Certifying the spin gap of a C₁₁H₁₁ radical with one square in the Hubbard model

The molecule is C₁₁H₁₁, with the SMILES [CH2]C(=C)C=C1C=C(C=C)C1=C. Its 11 carbons, numbered in that order, have one π orbital each, and the 11 bonds are 1–2–3, 4–5–6–7–8–9, 10–11, 2–4, 5–10 and 7–10. The Hamiltonian is H = −t Σ hᵢⱼ + U Σ nᵢ↑nᵢ↓, where hᵢⱼ = Σσ (c†ᵢσ cⱼσ + h.c.) hops along a bond. Here t = 1 and U = 3, so energies are in units of t.

For 11 π electrons in this finite lattice model, E(S) is the lowest energy with total spin S. Which spin lies lowest, and by how much?

Bounds are rounded outwards (lower ones down, upper ones up). Gaps and percentages come from the rounded numbers.

The Hückel levels are ±2.391, ±1.771, ±1.218, ±0.721, ±0.380 and 0, so 11 free electrons leave an open shell, with one in the orbital at 0. That level is spanned by |1⟩ − |3⟩. Atoms 1, 3, 4, 6, 8 and 10 form one sublattice, against five in the other, so Lieb's theorem gives S = 1/2, but not the size of the gap. The table has the first four of the six possible spins.

S | multiplets | free electrons | E(S) ≤ (Lanczos vector)
1/2 | 104,544 | −12.96 | −7.139
3/2 | 81,675 | −12.20 | −6.763
5/2 | 24,200 | −10.76 | −6.026
7/2 | 2,904 | −8.32 | −4.696

The trial states suggest Δ = E(3/2) − E(1/2) ≈ 0.376, but a positive lower bound on Δ needs a lower bound on E(3/2) above −7.139. We minimize ⟨H⟩ over moments for which ⟨A†B⟩ is a positive semidefinite matrix, and verify the dual solution in interval arithmetic. The sector enters as ⟨A†Z⟩ = 0 for Z = Σnᵢ − 11 and the total Sᶻ − S and S⁺, which annihilate a multiplet's top state. Moments are averaged over particle–hole conjugation and the symmetry (1↔3). Rung 0 draws A and B from 1, cᵢσ, nᵢ, nᵢ↑nᵢ↓, cᵢ↑cᵢ↓ and the spins Sᵢ, and each later rung adds a family, all together with adjoints, spin-rotated images and i ↔ j.

rung | added | moments | seconds | E(1/2) ≥ | E(3/2) ≥ | Δ ≥ | Δ ≤
0 | – | 387 and 387 | 0.4 | −12.962 | −12.201 | −5.062 | 6.199
1 | nᵢ↓cᵢ↑ on the 11 atoms | 524 and 524 | 0.4 | −7.908 | −7.440 | −0.301 | 1.145
2 | Sᶻᵢcⱼ↑ + S⁻ᵢcⱼ↓ on the 11 bonds | 1045 and 1045 | 2.7 | −7.445 | −7.042 | 0.097 | 0.682
3 | Sᶻᵢcₖ↑ + S⁻ᵢcₖ↓ on the 13 pairs i, k two bonds apart | 2056 and 2056 | 11 | −7.293 | −6.965 | 0.174 | 0.530
4 | c†ᵢσ cⱼσ′ and cᵢσ cⱼσ′ on the 11 bonds | 2655 and 2655 | 23 | −7.288 | −6.956 | 0.183 | 0.525
5 | nᵢcⱼ↑ on the 11 bonds | 3687 and 3687 | 55 | −7.278 | −6.934 | 0.205 | 0.515

Rung 2 is the first to prove Δ > 0, and the last bracket is 82% as wide as the expected gap. For the other spins, rung 1 without the condition on S⁺ gives E(S) ≥ −6.535 for all S ≥ 5/2. So the ground state is a doublet, and these bounds put every other spin at least 0.205 higher. The differences of each rung's two lower bounds, 0.468, 0.403, 0.328, 0.332 and 0.344 from rung 1 on, are only estimates. At rung 3, a rotation-invariant mixture with only ⟨S²⟩ ≥ 15/4 has 1003 moments and gives E(3/2) ≥ −7.291, a loss of 0.326. Keeping Sᶻ = 3/2 but dropping the condition on S⁺ gives −6.965, with no loss at these digits.

Some uncertified moments at rung 5, beside the symmetry-averaged trial states', are:

moment | S = 1/2, optimum | S = 1/2, trial | S = 3/2, optimum | S = 3/2, trial
⟨Sᶻ₁⟩ | 0.277 | 0.300 | 0.354 | 0.363
⟨Sᶻ₂⟩ | −0.075 | −0.089 | −0.091 | −0.115
⟨Sᶻ₄⟩ | 0.056 | 0.057 | 0.209 | 0.261
⟨Sᶻ₅⟩ | −0.033 | −0.044 | 0.033 | 0.026
⟨Sᶻ₆⟩ | 0.024 | 0.029 | 0.172 | 0.142
⟨Sᶻ₇⟩ | −0.020 | −0.034 | 0.145 | 0.184
⟨Sᶻ₈⟩ | 0.009 | 0.015 | −0.026 | −0.049
⟨Sᶻ₉⟩ | −0.013 | −0.029 | 0.235 | 0.275
⟨h₁₂⟩ | 1.055 | 1.085 | 0.995 | 1.013
⟨h₂₄⟩ | 0.837 | 0.756 | 0.948 | 0.932
⟨h₄₅⟩ | 1.245 | 1.295 | 0.944 | 0.844
⟨h₅₆⟩ | 0.837 | 0.783 | 1.011 | 1.131
⟨h₅,₁₀⟩ | 0.617 | 0.593 | 0.679 | 0.628
⟨h₆₇⟩ | 1.112 | 1.171 | 0.724 | 0.635
⟨h₇₈⟩ | 0.877 | 0.799 | 1.065 | 1.097
⟨h₇,₁₀⟩ | 0.672 | 0.648 | 0.726 | 0.662
electrons per orbital at −0.721 | 1.756 | 1.759 | 1.650 | 1.696
electrons per orbital at −0.380 | 1.610 | 1.651 | 1.170 | 1.084
electrons per orbital at 0.000 | 1.000 | 1.000 | 1.000 | 1.000
electrons per orbital at 0.380 | 0.390 | 0.349 | 0.830 | 0.916
electrons per orbital at 0.721 | 0.244 | 0.241 | 0.350 | 0.304

For other values of U the first rungs give these lower bounds on Δ.

U | E(1/2) ≤ | E(3/2) ≤ | difference | rung 1 | rung 2 | rung 3
1 | −10.575 | −9.986 | 0.589 | 0.405 | 0.506 | 0.530
2 | −8.648 | −8.180 | 0.468 | 0.009 | 0.272 | 0.322
4 | −5.983 | −5.677 | 0.306 | −0.504 | −0.023 | 0.084
8 | −3.465 | −3.308 | 0.157 | −0.656 | −0.163 | −0.005
16 | −1.820 | −1.744 | 0.076 | −0.455 | −0.125 | 0.001